A correlation in the three-state Potts model with couplings of both signs on the kagome lattice with two types of bond

The infinite kagome lattice has sites A, B and C in each cell (x,y). With a bare letter meaning cell 0, the bonds of type 1 are the translates of A–B, A–B(−1,0), A–C, A–C(0,−1) and B–C; those of type 2 are the translates of B–C(1,−1). Each site has one of the colours a, b, c, and δᵢⱼ is 1 for equal colours and 0 otherwise. The Boltzmann weight has a factor (1/2)^δᵢⱼ for each bond of type 1 and (3/2)^δᵢⱼ for each bond of type 2. Bound ⟨δᵢⱼ⟩ on sites A and B(−1,0), averaged over the lattice's symmetries, in any periodic Gibbs state.

Bounds are rounded outwards (lower ones down, upper ones up), and the gaps between them come from the printed numbers.

Averaging over lattice symmetries and permuting the colours keeps a state Gibbs. In a Gibbs state any finite set of free sites has Boltzmann probabilities given its boundary (the Dobrushin–Lanford–Ruelle equations), but the boundary's distribution is unknown. So any quantity's average lies between its least and greatest conditional mean, and terms that average to zero by symmetry may be added to it first. The tables give these conditional means, with one boundary state for each distinct row of means, and in each ⟨X⟩ is the wanted average.

Let site 0 = B be free, with the boundary 1 = A, 2 = A(1,0), 3 = C, 4 = C(1,−1). Take X = δ₀₂, Y = δ₂₄, V = δ₀₁ and W = δ₁₃. By symmetry ⟨X⟩ = ⟨Y⟩ and ⟨V⟩ = ⟨W⟩.
boundary | odds a:b:c | X | Y | V | W | X + (1/22)(X − Y) − (1/16)(V − W) | X + (1/6)(X − Y) − (1/45)(V − W)
aaaa | 3:16:16 | 3/35 | 1 | 3/35 | 1 | 39/385 | −0.046
aaab | 1:12:8 | 1/21 | 0 | 1/21 | 1 | 0.109 | 0.077
aaba | 3:4:8 | 1/5 | 1 | 1/5 | 0 | 0.151 | 0.062
aabb | 1:3:4 | 1/8 | 0 | 1/8 | 0 | 0.123 | 0.143
aabc | 1:2:6 | 1/9 | 0 | 1/9 | 0 | 0.109 | 0.127
abaa | 3:4:8 | 4/15 | 0 | 1/5 | 1 | 0.329 | 74/225
abab | 1:3:4 | 3/8 | 1 | 1/8 | 1 | 0.401 | 0.290
abac | 1:2:6 | 2/9 | 0 | 1/9 | 1 | 0.288 | 0.279
abba | 3:1:4 | 1/8 | 0 | 3/8 | 0 | 0.107 | 0.138
abbb | 4:3:8 | 1/5 | 1 | 4/15 | 0 | 0.147 | 0.061
abbc | 2:1:6 | 1/9 | 0 | 2/9 | 0 | 0.102 | 0.125
abca | 3:2:2 | 2/7 | 0 | 3/7 | 0 | 0.272 | 0.324
abcb | 2:3:2 | 3/7 | 1 | 2/7 | 0 | 0.385 | 0.327
abcc | 2:2:3 | 2/7 | 0 | 2/7 | 0 | 0.281 | 0.327
X + (1/22)(X − Y) − (1/16)(V − W) is least at aaaa, so ⟨X⟩ ≥ 39/385. X + (1/6)(X − Y) − (1/45)(V − W) is greatest at abaa, so ⟨X⟩ ≤ 74/225.

Let sites 0 = B(−1,0) and 1 = A be free, with the boundary 2 = A(−1,0), 3 = C(−1,0), 4 = C(0,−1), 5 = B, 6 = C. Take X = δ₀₁, Y = δ₁₄, V = δ₀₃ and W = δ₅₆. By symmetry ⟨X⟩ = ⟨Y⟩ and ⟨V⟩ = ⟨W⟩.
boundary | X | Y | V | W | X + (5/14)(X − Y) − (1/45)(V − W) | X − (2/13)(X − Y) + (1/38)(V − W)
aaaaa | 131/515 | 7/103 | 99/515 | 1 | 0.339 | 0.204
aaaab | 51/215 | 7/43 | 39/215 | 0 | 0.260 | 0.23053
aaabb | 23/110 | 7/22 | 9/55 | 1 | 0.189 | 0.204
aaabc | 1/5 | 7/19 | 3/19 | 0 | 0.136 | 0.230
aabaa | 29/125 | 32/125 | 13/125 | 1 | 0.243 | 0.212
aabab | 12/65 | 8/65 | 6/65 | 0 | 0.205 | 0.178
aabac | 1/5 | 16/55 | 1/11 | 0 | 0.166 | 0.216
aabbb | 23/164 | 2/41 | 13/164 | 1 | 0.193 | 0.102
aabbc | 9/68 | 2/17 | 5/68 | 0 | 1165/8568 | 0.132
aabcc | 10/67 | 16/67 | 5/67 | 1 | 0.138 | 0.139
abaaa | 1/5 | 1/17 | 52/255 | 1 | 0.268 | 0.157
abaab | 23/103 | 15/103 | 24/103 | 0 | 0.246 | 0.217
abaac | 19/107 | 15/107 | 20/107 | 0 | 0.187 | 0.177
ababb | 4/17 | 5/17 | 13/51 | 1 | 0.231 | 0.225
ababc | 1/5 | 1/3 | 2/9 | 0 | 0.147 | 0.226
abacc | 1/6 | 5/18 | 5/27 | 1 | 0.145 | 0.162
abbaa | 4/17 | 5/17 | 6/17 | 1 | 0.229 | 0.227
abbab | 23/103 | 15/103 | 39/103 | 0 | 0.243 | 0.221
abbac | 1/5 | 1/3 | 1/3 | 0 | 0.145 | 0.229
abbbb | 1/5 | 1/17 | 33/85 | 1 | 0.264 | 0.162
abbbc | 19/107 | 15/107 | 39/107 | 0 | 0.183 | 0.181
abbcc | 1/6 | 5/18 | 1/3 | 1 | 0.142 | 0.166
abcaa | 11/59 | 14/59 | 10/59 | 1 | 0.187 | 0.172
abcab | 1/5 | 7/25 | 1/5 | 0 | 0.167 | 0.218
abcac | 9/61 | 7/61 | 10/61 | 0 | 0.156 | 0.147
abcbb | 11/59 | 14/59 | 13/59 | 1 | 0.186 | 0.174
abcbc | 9/61 | 7/61 | 12/61 | 0 | 0.155 | 0.148
abccc | 19/151 | 7/151 | 26/151 | 1 | 0.173 | 0.092
X + (5/14)(X − Y) − (1/45)(V − W) is least at aabbc, so ⟨X⟩ ≥ 1165/8568. X − (2/13)(X − Y) + (1/38)(V − W) is greatest at aaaab, so ⟨X⟩ ≤ 0.2306.

Using every such identity gives a linear program for the boundary states' probabilities. Each row below adds one set of free sites, which replaces any that it contains. Gaps are relative to |⟨δᵢⱼ⟩ − 1/3|, the distance from random states, which is 0.146 at the last row's midpoint.
region added | unknowns | ⟨δᵢⱼ⟩ ≥ | ⟨δᵢⱼ⟩ ≤ | gap | time
each single site | 24 | 0.119 | 0.279 | 110% | 0.01 s
B(−1,0), A | 41 | 0.154 | 0.225 | 49% | <0.01 s
B, C | 66 | 0.157 | 0.221 | 44% | 0.02 s
C(1,−1), B | 91 | 0.157 | 0.215 | 40% | 0.03 s
C(0,−1), B(−1,0), A | 95 | 0.160 | 0.207 | 32% | 0.02 s
A, B, A(1,0) | 217 | 0.171 | 0.202 | 21% | 0.07 s
B(0,−1), C(0,−1), A(1,−1), A | 388 | 0.179 | 0.196 | 12% | 0.2 s
B(0,−1), C(0,−1), A(1,−1), A, B | 557 | 0.180 | 0.194 | 9.6% | 1 s
B(0,−1), C(0,−1), A(1,−1), C(1,−1), A, B | 262 | 0.180 | 0.194 | 9.6% | 0.5 s

In row 6, the range is [0.137, 0.235] from one region and its own symmetries alone, the same with identities between single sites and [0.170, 0.203] with those between pairs. The largest shifts, in total variation, that each neighbour alone can cause in a site's distribution sum to as much as 4×4/13 ≈ 1.23, so Dobrushin's criterion does not apply. With the weight (1/2)^(δᵢⱼ) changed to w^(δᵢⱼ), row 6 gives [0.048, 0.125] at w = 1/5, [0.103, 0.157] at w = 1/3, [0.233, 0.247] at w = 2/3 and [0.277, 0.283] at w = 4/5.